SU(2) electrons at fillings 2/5, 4/5 and 4/3 of the n = 1 Landau level, with Yukawa repulsion

Electrons with two degenerate flavours on the infinite plane are confined to the n = 1 Landau level, with ν particles per flux quantum. Lengths are in magnetic lengths ℓ, and energies in e²/ℓ. The pair potential is v(r) = exp(−0.8r)/r, with transform v̂(k) = 2π/√(k² + 0.64). The level's form factor is F = 1 − (1/2)x, with x = k². We bound ε, the least interaction energy per particle less the uniform mean field, over all flavour states, in this projected model.

Bounds are rounded outwards: lower ones and their terms down, and upper ones (the trial states' energies) up. Gaps and percentages come from the printed numbers.

The guiding centres Rⱼ have a structure factor s = ⟨|Σⱼ exp(ik·Rⱼ)|²⟩/N ≥ 0, averaged over angles and without the mean density's peak. Write x = k² and [f] = ∫s f exp(−x/2) dx. A particle has on average aₘ = 2ν − 2(−1)ᵐ + [Lₘ] ≥ 0 partners of relative angular momentum m, with Laguerre's Lₘ(x). Swapping a pair's flavours gives −(−1)ᵐ, so the SU(2) generators' structure factor, also nonnegative, has moments [Lₘ]′ = 3 − (3/2)aₘ for even m and −3 + (1/2)aₘ for odd m. Pairs of holes can't be negative in number either, so aₘ ≥ 12 − 12/ν for odd m and 4 − 4/ν for even m. With U = (1 − (1/2)x)² v̂/(4π), ε = ε₀ + [U]/2, where ε₀ = −½∫U exp(−x/2) dx = −0.26470, rounded down. Since s ≥ 0, any W ≤ U has [W] ≤ [U], and any Y ≥ 0 has [Y] ≥ 0. A certificate is a W whose moment the constraints bound from below. Interval arithmetic proves each inequality for all x > 0.

ν = 2/5.
W = 0.094L₀ + 0.092L₂ + 0.011L₃ = 0.197 − 0.217x + 0.125x²/2 − 0.011x³/6 ≤ U

x | 0.5 | 1 | 2.3 | 4 | 9.3 | 15
U | 0.2634 | 0.0976 | 0.0066 | 0.2321 | 2.113 | 5.342
W | 0.1039 | 0.0407 | 0.0062 | 0.2117 | 2.110 | 4.817

So [W] = 0.35 − 0.394ν + 0.094a₀ + 0.092a₂ + 0.011a₃, and ε ≥ −0.26470 + 0.09620 = −0.16850.

ν = 4/5.
W = 0.0777L₀ + 0.0764L₂ + 0.0044L₃ = 0.1585 − 0.166x + 0.0896x²/2 − 0.0044x³/6 ≤ U

x | 0.5 | 1 | 2.1 | 4 | 7 | 10 | 18.5
U | 0.2634 | 0.0976 | 0.0008 | 0.2321 | 1.131 | 2.453 | 7.779
W | 0.0866 | 0.0366 | 0.0007 | 0.1644 | 0.9402 | 2.245 | 7.777

So [W] = 0.2994 − 0.317ν + 0.0777a₀ + 0.0764a₂ + 0.0044a₃, and ε ≥ −0.26470 + 0.02290 = −0.24180.

ν = 4/3.
W = 0.08755L₀ + 0.0858L₂ + 0.0073L₃ = 0.18065 − 0.1935x + 0.1077x²/2 − 0.0073x³/6 ≤ U
Y = 0.0001L₀ ≥ 0

x | 0.5 | 1 | 2.1 | 4 | 7 | 12.8
U | 0.2634 | 0.0976 | 0.0008 | 0.2321 | 1.131 | 3.977
W | 0.0972 | 0.0398 | 0.0005 | 0.1904 | 1.047 | 3.975
Y | 0.0001 | 0.0001 | 0.0001 | 0.0001 | 0.0001 | 0.0001

So [W] − [Y]′ ≥ 0.04546 + 0.0877(a₀ − 1) + 0.0858(a₂ − 1) + 0.0073(a₃ − 3), and ε ≥ −0.26470 + 0.02273 = −0.24197.

Upper bounds come from Hartree–Fock states with full flavours and one partly filled. Uniform occupation f of a flavour gives its particles fε₀. One crystal that converged poorly is left out.

State | ν = 2/5 | ν = 4/5 | ν = 4/3
uniform occupation | −0.1058 | −0.2117 | −0.2205
stripes | −0.1419 (period 4.9) | −0.2213 (period 5.1) | −0.2302 (period 4.9)
triangular Wigner crystal | −0.1395 | −0.2245 (of holes) | −0.2309
triangular crystal of 2-particle bubbles | −0.1443 | – | −0.2304
triangular crystal of 3-particle bubbles | −0.1326 | – | −0.2256

Optimized lower bounds follow, first from the pair constraints up to a given m, and last with one group of them left out.

Constraints | ν = 2/5 | ν = 4/5 | ν = 4/3 | Time
s ≥ 0 alone | −0.2647 | −0.2647 | −0.2647 | –
m ≤ 1 | −0.2647 | −0.2647 | −0.2647 | 0.03 s
m ≤ 3 | −0.1682 | −0.2418 | −0.2419 | 0.06 s
m ≤ 5 | −0.1681 | −0.2397 | −0.2419 | 0.07 s
m ≤ 7 | −0.1680 | −0.2396 | −0.2418 | 0.1 s
m ≤ 11 | −0.1679 | −0.2394 | −0.2418 | 0.2 s
m ≤ 15 | −0.1679 | −0.2393 | −0.2418 | 0.2 s
m ≤ 19 | −0.1679 | −0.2391 | −0.2418 | 0.4 s
m ≤ 19 without aₘ ≥ 0 | −0.2647 | −0.2647 | −0.2418 | –
m ≤ 19 without the flavour channel | −0.1679 | −0.2394 | −0.2418 | –
m ≤ 19 without hole pairs | – | – | −0.2647 | –

With gaps relative to the best trial energy:
At ν = 2/5, −0.1679 ≤ ε ≤ −0.1443 (16%); at maximal polarization, the pair constraints of the one partly filled flavour give ε ≥ −0.1675.
At ν = 4/5, −0.2391 ≤ ε ≤ −0.2245 (6.5%); at maximal polarization, the pair constraints of the one partly filled flavour give ε ≥ −0.2267.
At ν = 4/3, −0.2418 ≤ ε ≤ −0.2309 (4.7%); at maximal polarization, the pair constraints of the one partly filled flavour give ε ≥ −0.2370.

The first amplitudes at the relaxations' optima are uncertified, and 0 means under 0.0005.

m | 0 | 1 | 2 | 3 | 4 | 5 | 6 | 7
pseudopotential Vₘ | 0.236 | 0.0931 | 0.158 | 0.0549 | 0.0284 | 0.0167 | 0.0106 | 0.00707
ν = 2/5: aₘ with pair constraints | 0 | 0.59 | 0 | 0 | 0 | 5.38 | 1.11 | 0
in the best trial state | 0 | 1.14 | 0 | 0.86 | 0 | 1.68 | 0 | 2.07
ν = 4/5: aₘ with pair constraints | 0 | 3.08 | 0 | 1.03 | 3.93 | 0.40 | 0.08 | 4.78
in the best trial state | 0 | 3.00 | 0 | 3.04 | 0 | 3.18 | 0 | 3.35
ν = 4/3: aₘ with pair constraints | 1.00 | 4.17 | 1.00 | 3.00 | 2.82 | 3.97 | 1.00 | 3.96